Stability against breakup of charges (+3, +3, −2, −4) of masses (10, 3, 2, 1) in a plane

Four point charges move in a continuous plane, with H = Σ pᵢ²/2mᵢ + Σᵢ<ⱼ qᵢqⱼ/rᵢⱼ and ħ = 1. Particles 1 to 4 have charges +3, +3, −2, −4 and masses 10, 3, 2, 1. E is the bottom of the spectrum, at zero total momentum. Labels such as 13 name groups of particles. Is there a bound state, and by how much?

All bounds are rounded outwards (lower ones down, upper ones up). Percentages come from the printed numbers and, except the first trial function's, are rounded down.

By the HVZ theorem the continuum starts at the lowest breakup into two fragments. A trial energy proves binding only against lower bounds on those. A fragment with no attraction counts as 0, and a pair with attraction −g/r and ν = 1/mᵢ + 1/mⱼ has −2g²/ν. Triples are bounded below by a verified local energy (Barta) or by their pairs. Upper bounds come from Gaussians or from their own breakups. Rounded outwards:
13: g = 6, ν = 0.6, energy −120
14: g = 12, ν = 1.1, energy [−261.82, −261.81]
23: g = 6, ν = 5/6, energy −86.4
24: g = 12, ν = 4/3, energy −216
123: [−120.20, −120.00], not shown to be below its pair 13
124: [−331.21, −328.88], at least 25% below its pair 14
134: [−262.23, −261.81], not shown to be below its pair 14
234: [−216.39, −216.00], not shown to be below its pair 24

The breakups are:
fragments | their charges | energy
14 + 23 | −1, +1 | [−348.22, −348.21]
13 + 24 | +1, −1 | −336
124 + 3 | +2, −2 | [−331.21, −328.88]
134 + 2 | −3, +3 | [−262.23, −261.81]
234 + 1 | −3, +3 | [−216.39, −216.00]
123 + 4 | +4, −4 | [−120.20, −120.00]
12 + 34 | +6, −6 | 0
The lowest is 14 + 23. If the lowest breakup has oppositely charged fragments, their 1/r tail binds them. Here every breakup is of that type. So the system is bound whatever a trial function gives.

A first trial function is exp(−Σ aᵢⱼrᵢⱼ²), with a₁₃ = 4.0, a₁₄ = 190, a₂₃ = 80, a₂₄ = 2.5 and the rest zero. Its kinetic energy is Σaν ≈ (4.0 × 0.6 + 190 × 1.1 + 80 × 5/6 + 2.5 × 4/3) ≈ 281. Each ⟨1/r⟩ is √(2π/Ω), where Ω is the pair's resistance in a network of conductances aᵢⱼ: Ω₁₂ = 0.1593, Ω₁₃ = 0.1564, Ω₁₄ = 0.005222, Ω₂₃ = 0.01227, Ω₂₄ = 0.1604, Ω₃₄ = 0.1577. The potential energy is 9 × 6.280 − 6 × 6.338 − 12 × 34.69 − 6 × 22.63 − 12 × 6.259 + 8 × 6.312 ≈ −558. The total, about −277, is 20% short of −348.22.

Sums of such Gaussians, with every aᵢⱼ locally optimized as a random search adds terms, under a growing cap on their widths, give in ball arithmetic the upper bounds U. Margins are relative, and rounded down.
Gaussians | U | margin below −348.22 | seconds
1 | −278 | −20.2% | 0.01
3 | −334 | −4.09% | 0.04
8 | −383 | 9.98% | 0.1
20 | −400.92 | 15.1% | 0.5
60 | −405.34 | 16.4% | 1.5
200 | −405.83 | 16.5% | 7.0

U first passes −348.22 with eight Gaussians. The system is bound, by at least 57.6. A separate splitting of H into triples gives E ≥ −490.8, so the binding energy is at most 143.

In the last trial state (⟨1/r⟩ is rounded so as to raise the energy, and ⟨r⟩ is uncertified):
pairs | qᵢqⱼ | ⟨1/r⟩ | ⟨r⟩ | ⟨r⟩ of the pair alone
12 | +9 | 18.755 | 0.0756 | –
13 | −6 | 28.745 | 0.0709 | 0.0500
14 | −12 | 36.818 | 0.0559 | 0.0458
23 | −6 | 24.034 | 0.0791 | 0.0694
24 | −12 | 30.048 | 0.0661 | 0.0556
34 | +8 | 17.328 | 0.0913 | –